Blume–Emery–Griffiths model on the stuffed kagome lattice, with J₁, J₁′, K₁ and D

The infinite stuffed kagome lattice consists of the integer points (x, y), of type A where x and y are both even and B elsewhere, with metric R² = x² + xy + y². Each site has a spin S = 0 or ±1, and H = Σ J SᵢSⱼ + Σ K Sᵢ²Sⱼ² + Σ D Sᵢ², counting each pair once, with couplings labelled by symmetry class.

class | R² | example | pairs per site
1 | 1 | (0,0) to (1,0), A–B | 3/2
1′ | 1 | (1,0) to (0,1), B–B | 3/2

Bound the ground-state energy per site, E₀, for (J₁, J₁′, K₁, D) = (4, 3, 1, 1), (−8, 5, 2, 1), (−6, 1, 3, 3) and (8, −2, 9, −2).

With spatial averages Q = ⟨S²⟩, C = ⟨SᵢSⱼ⟩ and X = ⟨Sᵢ²Sⱼ²⟩, the energy per site is E = (3/2)J₁C₁ + (3/2)J₁′C₁′ + (3/2)K₁X₁ + (1/4)DQ_A + (3/4)DQ_B. An inequality that holds in every state of a small cluster can be averaged over all the cluster's symmetry images. That makes it a linear constraint on these moments in any configuration, periodic or not. Below, a, b, c, … are the values on a cluster's sites, in order, and brackets give the classes of their pairs. Each step adds a constraint that the last optimum violates, and minimizes E again. The steps were picked from a wider search, with the final certificate known.

For (4, 3, 1, 1), E = (1/4)Q_A + (3/4)Q_B + 6C₁ + (9/2)C₁′ + (3/2)X₁. Term by term, E ≥ −21/2 at the moments (Q_A, Q_B, C₁, C₁′, X₁) = (0, 0, −1, −1, 0).
On the pair a (0,0), b (1,0) [types AB; in class 1], ab + a²b² ≥ 0 in all 3² states, so L₁ = C₁ + X₁ ≥ 0. It was −1 at the last optimum; now linear programming gives E ≥ −9 at (0, 0, −1, −1, 1).
On the sites of L₁, b² − a²b² ≥ 0 in all 3² states, so L₂ = Q_B − X₁ ≥ 0. It was −1; now E ≥ −33/4 at (0, 1, −1, −1, 1).
On the sites of L₁, a² − a²b² ≥ 0 in all 3² states, so L₃ = Q_A − X₁ ≥ 0. It was −1; now E ≥ −8 at (1, 1, −1, −1, 1).
On the equilateral triangle a (0,0), b (1,0), c (0,1) [types ABB; ab, ac in class 1; bc in 1′], b² + c² + ab + ac + 2bc ≥ 0 in all 3³ states, so L₄ = Q_B + C₁ + C₁′ ≥ 0. It was −1; now E ≥ −15/4 at (0, 1, 0, −1, 0).
On (1,0), (0,1), (1,1) [types BBB; all pairs in class 1′], ab + ac + bc ≥ −1 in all 3³ states, so L₅ = 1 + 3C₁′ ≥ 0. It was −2; now E ≥ −43/12 at (2/3, 1, −2/3, −1/3, 2/3).
On the sites of L₄, 2a² + b² + c² + 2ab + 2ac + 2bc − a²b² − a²c² ≥ 0 in all 3³ states, so L₆ = Q_A + Q_B + 2C₁ + C₁′ − X₁ ≥ 0. It was −2/3; now E ≥ −3 at (1, 1, −5/9, −1/3, 5/9).
On the sites of L₁, −a² − b² + a²b² ≥ −1 in all 3² states, so L₇ = 1 − Q_A − Q_B + X₁ ≥ 0. It was −4/9; now E ≥ −7/3 at (2/3, 2/3, −1/3, −1/3, 1/3).
The certificate is E + 7/3 = (7/4)L₁ + (1/2)L₄ + (17/24)L₅ + (15/8)L₆ + (13/8)L₇, in which no term is negative. From above, a search of periodic cells suggests S = −1 where x − y ≡ 0 mod 3; S = +1 for 1; otherwise S = 0 (12-site √3×√3 cell). Per cell SᵢSⱼ sums to −6 over 18 and −6 over 18 pairs, which matches the optimum, so E₀ = −7/3.
Relative to the ordering energy (a uniformly random configuration’s energy minus this one’s), 4/3 + 7/3 = 11/3, the gap went 223%, 182%, 161%, 155%, 39%, 34%, 18%, 0, and dropping one constraint reopens it to 16% (L₁), 4.5% (L₄), 39% (L₅), 34% (L₆) or 18% (L₇). As Q_A = 2/3 + L₁ − L₄ + (1/3)L₅ − L₇, any configuration within ε of E₀ has 2/3 − 2ε ≤ Q_A ≤ 2/3 + (4/7)ε.

For (−8, 5, 2, 1), E = (1/4)Q_A + (3/4)Q_B − 12C₁ + (15/2)C₁′ + 3X₁. With L₁ to L₇, E ≥ −29/2 at (0, 0, 1, −1/3, 0).
On the sites of L₁, −ab + a²b² ≥ 0 in all 3² states, so L₈ = −C₁ + X₁ ≥ 0. It was −1; now E ≥ −21/2 at (1, 1, 1, −1/3, 1).
On the sites of L₄, b² + c² − ab − ac + 2bc ≥ 0 in all 3³ states, so L₉ = Q_B − C₁ + C₁′ ≥ 0. It was −1/3; now E ≥ −8 at (1, 1, 1, 0, 1).
On the sites of L₄, 2a² + b² + c² − 2ab − 2ac + 2bc − a²b² − a²c² ≥ 0 in all 3³ states, so L₁₀ = Q_A + Q_B − 2C₁ + C₁′ − X₁ ≥ 0. It was −1; now E ≥ −29/6 at (2/3, 2/3, 1/3, −1/3, 1/3).
The certificate is E + 29/6 = (23/24)L₅ + (31/8)L₇ + (13/4)L₈ + (1/2)L₉ + (33/8)L₁₀. Take S = −1 at (0,0), (1,0), (2,1), (1,3); S = +1 at (3,0), (1,1), (0,2), (0,3); otherwise S = 0, with periods (2,2), (−2,4) (12-site √3×√3 cell). Per cell SᵢSⱼ sums to 6 over 18 and −6 over 18 pairs, which matches the optimum, so E₀ = −29/6.
Relative to the ordering energy, 2 + 29/6 = 41/6, the gap went 141%, 83%, 46%, 0, and dropping one constraint reopens it to 28% (L₅), 24% (L₇), 16% (L₈), 2.4% (L₉) or 46% (L₁₀). For general couplings the multipliers are (6J₁ + 12J₁′ + 6K₁ − D)/24 on L₅, (−6J₁ − 6K₁ − 5D)/8 on L₇, (6K₁ + D)/4 on L₈, D/2 on L₉ and (−6J₁ − 6K₁ − 3D)/8 on L₁₀. Varying D alone, the proof holds for 0 ≤ D ≤ 36/5.

For (−6, 1, 3, 3), E = (3/4)Q_A + (9/4)Q_B − 9C₁ + (3/2)C₁′ + (9/2)X₁. With L₁ to L₁₀, E ≥ −3/8 at (1, 1/2, 1/2, 0, 1/2).
On a (0,0), b (1,0), c (2,0), d (0,1), e (1,1), f (0,2) [types ABABBA], add these lines, whose means follow the arrows:
  b² + d² + e² → 3Q_B
  −(ab + ad + bc + ce + df + ef) → −6C₁
  bd + be + de → 3C₁′
Over 3⁶ states the least sum is −1, so L₁₁ = 1 + 3Q_B − 6C₁ + 3C₁′ ≥ 0. It was −1/2; now E ≥ −1/4 at (2/3, 1/3, 1/3, 0, 1/3).
The certificate is E + 1/4 = (3/4)L₂ + 6L₈ + (3/4)L₁₀ + (1/4)L₁₁. Take S = 0 at (0,1); otherwise S = +1, with periods (2,0), (0,2) (4-site cell). Per cell SᵢSⱼ sums to 4 over 6 and 2 over 6 pairs, and the moments are (1, 2/3, 2/3, 1/3, 2/3), so E₀ = −1/4.
Relative to the ordering energy, 4 + 1/4 = 17/4, the gap went 2.9%, 0, and dropping one constraint reopens it to 12% (L₂), 129% (L₈), 5.9% (L₁₀) or 2.9% (L₁₁).

For (8, −2, 9, −2), E = −(1/2)Q_A − (3/2)Q_B + 12C₁ − 3C₁′ + (27/2)X₁. With L₁ to L₁₁, E ≥ −9/2 at (0, 1, 0, 1, 0).
The certificate is E + 9/2 = 12L₁ + (1/2)L₇ + (1 − Q_B) + 3(1 − C₁′) + X₁. Take S = 0 on type A and S = +1 on type B. Per cell SᵢSⱼ sums to 0 over 6 and 6 over 6 pairs, which matches the optimum, so E₀ = −9/2.
Relative to the ordering energy, 14/3 + 9/2 = 55/6, dropping one constraint reopens the gap to 131% (L₁) or 5.5% (L₇). For general couplings the multipliers are 3J₁/2 on L₁, −D/4 on L₇, −D/2 on (1 − Q_B), −3J₁′/2 on (1 − C₁′) and (6K₁ + D − 6J₁)/4 on X₁. Varying J₁′ alone, the proof holds for J₁′ ≤ 0.

The searches whose results were kept took 0.2 s.